Two qubits with YY coupling, and two modes with bond and transverse coupling

With Pauli matrices X, Y, Z and untruncated oscillators a and b, in units of a's quantum,
H = 1.5(Z₁ + Z₂) − 0.5Y₁Y₂ + a†a + 2b†b + 0.6Y₁Y₂(a + a†) + 0.6(X₁ + X₂)(b + b†).
Bound the ground energy E from below, by sums of squares and by constraints on the ground state's moments.

Bounds are rounded outwards (lower ones down, upper ones up). Gaps and percentages come from the printed numbers, unless stated otherwise.

H is real and commutes with Z₁Z₂(−1)^(b†b) and the relabelling (2 → 1, 1 → 2). A Ritz state with up to 8 quanta gives E ≤ −3.24722769, which is S ≈ 0.206 below the uncoupled level at −3.041. Dropping the squares A†A with A = 0.6Y₁Y₂ + a and 2A†A with A = 0.3(X₁ + X₂) + b leaves −0.72 + 1.5(Z₁ + Z₂) − 0.36X₁X₂ − 0.5Y₁Y₂, so E ≥ −3.7233, a gap of 2.3 S.

Any other squares A†A may be dropped too, if what remains acts on the qubits alone. Letting A combine a, a†, b, b† and qubit operators of the same symmetry gives −3.2784, closing 93% of that gap. Further terms in A, the best pair first, with the runners-up in brackets:
Y₁Y₂b and Y₁Y₂b†: −3.2741, 94% closed (in their place, the pair with Z₁Z₂b would reach about −3.2744 and that with X₁X₂b −3.2760).
(i(Y₁b + Y₂b)) and (i(Y₁b† + Y₂b†)): −3.2545, 98% closed (in their place, the pair with (X₁Z₂b + Z₁X₂b) would reach about −3.2558 and that with Z₁Z₂a −3.2720).
Z₁Z₂a and Z₁Z₂a†: −3.2518, 99% closed (in their place, the pair with X₁X₂a would reach about −3.2520 and that with (X₁Z₂b + Z₁X₂b) −3.2520).

Pruned and rounded, such a certificate is H = R + Σ Qᵢⱼvᵢ†vⱼ, with Q positive semidefinite and given by its lower triangle:
v = (1, X₁X₂, i(X₁Y₂ + Y₁X₂), Y₁Y₂, a, i(Y₁b + Y₂b), i(Y₁b† + Y₂b†), Z₁Z₂a, Z₁Z₂a†),
Q = [0.105; −0.011, 0.463; −0.172, −0.063, 0.409; −0.293, 0.299, 0.687, 1.551; 0, 0, 0, 0, 0.001; −0.203, −0.09, 0.298, 0.376, 0, 0.459; −0.021, 0.09, 0.056, 0.194, 0, 0, 0.034; 0.056, −0.613, 0.129, −0.248, 0, −0.025, −0.089, 0.955; −0.056, 0.013, 0.129, 0.248, 0, 0.089, 0.025, 0, 0.044].
v = (X₁ + X₂, i(Y₁Z₂ + Z₁Y₂), b, Y₁Y₂b),
Q = [0.031; 0.03, 0.031; 0.123, 0.121, 0.507; −0.121, −0.123, −0.493, 0.507].
Expanding reproduces H's terms with oscillators, for example:
X₁b: 0.298 + 0.056 + 0.123 + 0.123 = 0.6
Y₁Y₂a: 0.613 − 0.013 = 0.6
a†a: 0.001 + 0.955 + 0.044 = 1
b†b: 2·0.459 + 2·0.034 + 0.507 + 0.507 = 2
iY₁b: −0.203 + 0.021 + 0.376 − 0.194 = 0
X₁X₂a: 0.248 − 0.248 = 0
iX₁Y₂a: −0.129 + 0.129 = 0
Z₁Z₂a: 0.056 − 0.056 = 0
X₁Z₂b: 0.09 − 0.09 = 0
iY₁Z₂b: 0.298 − 0.056 − 0.121 − 0.121 = 0
What remains is R = −3.173 − 0.102(X₁X₂ + Y₁Y₂) − 0.1Z₁Z₂, whose lowest eigenvalue gives E ≥ −3.277. This short version closes 94% of the first gap.

Allowing every A that is linear in the oscillators is the same as minimizing ⟨H⟩ over moments of degree 2 with all ⟨A†A⟩ ≥ 0, and gives −3.247323. An eigenstate also has ⟨[H, O]⟩ = 0, which that optimum violates. Of the most violated cases, these four gain most, with shares from unrounded bounds:
[H, X₁X₂a²] = 1.2Z₁Z₂a − 2X₁X₂a² + 3i(X₁Y₂a² + Y₁X₂a²) has the mean −0.0060. Imposed alone, it closes 2.1% of what is left.
[H, Z₁Z₂a] = 0.6X₁X₂ − Z₁Z₂a − 1.2i(Y₁Z₂ab + Y₁Z₂b†a + Z₁Y₂ab + Z₁Y₂b†a) has the mean 0.0015. Imposed alone, it closes 1.5% of what is left.
[H, Z₁a] = 0.6iX₁Y₂ − Z₁a − iX₁Y₂a − 1.2i(Y₁ab + Y₁b†a) + 1.2i(X₁Y₂a² + X₁Y₂a†a) has the mean −8.6e-4. Imposed alone, it closes under 1% of what is left.
[H, X₁b] = −0.6 − 0.6X₁X₂ − 2X₁b + 3iY₁b + iZ₁Y₂b − 1.2i(Z₁Y₂ab + Z₁Y₂a†b) has the mean 9.7e-4. Imposed alone, it closes under 1% of what is left.
A ground state has ⟨O†[H, O]⟩ ≥ 0 as well, since O cannot lower its energy. The cases that limit the fourth moments are
O = a²: ⟨1.2Y₁Y₂a†²a + 2a†²a²⟩ ≤ 0.
O = ab: ⟨0.6(X₁a†b†a + X₂a†b†a) + 0.6Y₁Y₂a†b†b + 3a†b†ab⟩ ≤ 0.
O = b²: ⟨1.2(X₁b†²b + X₂b†²b) + 4b†²b²⟩ ≤ 0.

In the table O runs over the products whose commutator fits the degree, and ⟨Oᵢ†[H, Oⱼ]⟩ is a positive matrix. A row keeps the bound from a subset of its constraints if that came out higher.
constraints | moments | lower bound | gap/S | time
degree 2: squares | 44 | −3.247323 | 4.6e-4 | 20 ms
and [H, O] | 44 | −3.247276 | 2.3e-4 | 10 ms
and O†[H, O] | 44 | −3.247276 | 2.3e-4 | 30 ms
degree 4: squares alone | 189 | −3.247323 | 4.6e-4 | 90 ms
and O†[H, O] for O = a², ab, b² | 189 | −3.2472289 | 5.9e-6 | 90 ms
and [H, O] | 189 | −3.24722830 | 3.0e-6 | 0.1 s
and O†[H, O] | 189 | −3.24722781* | 5.8e-7 | 0.3 s
*Proved, but the solver was too inaccurate to tell whether these constraints give more.
Squares of degree 4 alone gain nothing, as their quartic terms cannot cancel. The solver's residuals are bounded with the ground state's ‖aᵏψ‖ ≤ 0.6ᵏ and ‖bᵏψ‖ ≤ 0.6ᵏ, which follow from taking those powers for O. Maximizing ⟨H⟩ under the last row's constraints gives E ≤ −3.2472275 with no trial state.

With ⟨H⟩ held below the Ritz bound, the sixth row encloses these moments of the equal mixture of ground states:
moment | first row's optimum (uncertified) | proved
⟨Z₁⟩ | −0.941 | [−0.9412, −0.9411]
⟨Y₁Y₂⟩ | 0.167 | [0.1667, 0.1668]
⟨X₁b⟩ | −0.134 | [−0.1337, −0.1336]
⟨Y₁Y₂a⟩ | −0.102 | [−0.1023, −0.1022]
⟨a²⟩ | 0.061 | [0.0613, 0.0614]
⟨a†a⟩ | 0.020 | [0.0195, 0.0196]
⟨b†b⟩ | 0.042 | [0.0417, 0.0418]